Weighted Anderson clusters for a spin-½ Heisenberg strip with four sites, one triangle and one pentagon per cell

Each cell n ∈ ℤ has spins aₙ, bₙ, cₙ and dₙ of length ½ (ħ = 1), and

H = Σₙ [aₙ·bₙ + bₙ·cₙ + aₙ·cₙ + bₙ·dₙ + dₙ·bₙ₊₁ + cₙ·aₙ₊₁].

Bound the ground-state energy per cell, e, by sharing each coupling among its copies in a finite cluster, equally and then optimally.

Gaps come from the printed, rounded bounds.

If the translates of K add up to H, then e is at least K's lowest level. All bounds are verified and rounded outwards. On the consecutive sites c₁, d₁, a₂, b₂, c₂, d₂ (written c₁…d₂), equal shares give

K = a₂·b₂ + b₂·c₂ + a₂·c₂ + b₂·d₂ + d₁·b₂ + c₁·a₂.

The sectors of K begin at −1.952 for total spin 0 (5 multiplets), −2.129 for 1 (9), −1.054 for 2 (5) and 1.5 for 3 (1). So e ≥ −2.129.

On a₁…c₂, equal shares give

K = (1/2) (a₁·b₁ + a₂·b₂ + b₁·c₁ + b₂·c₂ + a₁·c₁ + a₂·c₂) + b₁·d₁ + d₁·b₂ + c₁·a₂.

The sectors of K begin at −2.21102 for total spin ½ (14 multiplets), −1.699 for 3/2 (14), −0.25 for 5/2 (6) and 1.5 for 7/2 (1). So e ≥ −2.212.

The lowest multiplet has ⟨a₁·b₁⟩ = −0.42 and ⟨a₂·b₂⟩ = −0.05; ⟨b₁·c₁⟩ = −0.05 and ⟨b₂·c₂⟩ = −0.42. To first order, moving part of a positive coupling to a copy with a higher mean raises the level. Optimizing and rounding gives

K = 0.25 a₁·b₁ + 0.75 a₂·b₂ + 0.75 b₁·c₁ + 0.25 b₂·c₂ + 0.5 a₁·c₁ + 0.5 a₂·c₂ + b₁·d₁ + d₁·b₂ + c₁·a₂.

The sectors of K begin at −2.0735 for total spin ½, −1.786 for 3/2, −0.322 for 5/2 and 1.5 for 7/2. So e ≥ −2.074. This cluster's −2.073 in the table below uses the shares before rounding.

Matrix-product states of bond dimension χ give e ≤ −1.472 (χ = 2), −1.784 (χ = 4), −1.830 (χ = 8), −1.851 (χ = 16) and −1.856 (χ = 32 to 48). For 12 of the 32 clusters tried, picked by their results, the table has the lower bound with equal shares, that level's total spin, and the bound with optimized shares. A gap is the distance to −1.856 as a fraction of |e| ≈ 1.856.

cluster | spins | states | equal shares | total spin | gap | optimized | gap | time
c₁…d₂ | 6 | 64 | −2.129 | 1 | 15% | −2.129 | 15% | 0.01 s
a₁…c₂ | 7 | 128 | −2.212 | ½ | 19% | −2.073 | 12% | 0.04 s
a₁…d₂ | 8 | 256 | −2.124 | 1 | 14% | −2.027 | 9.2% | 0.06 s
a₁…a₃ | 9 | 512 | −2.107 | ½ | 14% | −2.010 | 8.3% | 0.1 s
b₁…b₃ | 9 | 512 | −2.247 | ½ | 21% | −2.003 | 7.9% | 0.07 s
c₁…c₃ | 9 | 512 | −2.107 | ½ | 14% | −2.010 | 8.3% | 0.1 s
d₁…d₃ | 9 | 512 | −2.036 | 3/2 | 9.7% | −1.968 | 6.0% | 0.07 s
c₁…d₃ | 10 | 1024 | −2.040 | 1 | 9.9% | −1.959 | 5.5% | 0.2 s
a₁…c₃ | 11 | 2048 | −2.094 | ½ | 13% | −1.948 | 5.0% | 0.2 s
a₁…d₃ | 12 | 4096 | −2.050 | 1 | 10% | −1.929 | 3.9% | 0.6 s
d₁…d₄ | 13 | 8192 | −1.999 | 3/2 | 7.7% | −1.912 | 3.0% | 0.6 s
c₁…d₄ | 14 | 16384 | −1.994 | 1 | 7.4% | −1.911 | 3.0% | 3 s

So −1.911 ≤ e ≤ −1.856. The lower bound comes from the row c₁…d₄, by a separate certificate that is not printed. Optimized, d₁…d₃ already beats the −1.994 of 14 spins with equal shares. The cluster a₁…a₃, which cuts d₀·b₁, c₀·a₁ on the left and a₃·b₃, a₃·c₃, d₂·b₃ on the right, leaves an optimized gap of 0.154, which is 1.4 times the 0.112 of d₁…d₃, which cuts b₁·d₁, c₁·a₂ on the left and d₃·b₄, c₃·a₄ on the right.

On c₁…d₄, the rounded shares below, listed from left to right, prove e ≥ −1.912. This cluster's −1.911 in the table above uses the shares before rounding. At the optimum, some state of the lowest level gives all copies of a term one mean. The means are uncertified.

term | copies' means at equal shares | new shares | common mean at the optimum | trial state
aₙ·bₙ | −0.14, −0.05, 0.03 | 0.14, 0.53, 0.33 | −0.103 | −0.129
bₙ·cₙ | −0.13, −0.21, −0.22 | 0.34, 0.53, 0.13 | −0.106 | −0.073
aₙ·cₙ | −0.18, −0.24, −0.44 | 0.24, 0.54, 0.22 | −0.296 | −0.272
bₙ·dₙ | −0.33, −0.43, −0.55 | 0.35, 0.51, 0.14 | −0.429 | −0.514
dₙ·bₙ₊₁ | −0.56, −0.42, −0.34 | 0.14, 0.52, 0.34 | −0.430 | −0.315
cₙ·aₙ₊₁ | −0.67, −0.61, −0.49 | 0.01, 0.5, 0.49 | −0.548 | −0.555

Periodic rings have the uncertified energies per cell −2.0230 for 2 cells (below [−1.911, −1.856]), −1.9056 for 3 (inside) and −1.8727 for 4 (inside).

With coupling J on cₙ·aₙ₊₁, the cluster a₁…c₂ has these rounded best shares. The upper bounds use χ ≤ 16.

J | equal-share bound | shares of aₙ·bₙ | bₙ·cₙ | aₙ·cₙ | e ≥ | e ≤
0.25 | −1.765 | 0.5, 0.5 | 0.5, 0.5 | 0.5, 0.5 | −1.765 | −1.642
0.5 | −1.877 | 0.4, 0.6 | 0.6, 0.4 | 0.5, 0.5 | −1.837 | −1.666
1.5 | −2.569 | 0.2, 0.8 | 0.8, 0.2 | 0.5, 0.5 | −2.381 | −2.166
2 | −2.935 | 0.1, 0.9 | 0.9, 0.1 | 0.5, 0.5 | −2.690 | −2.511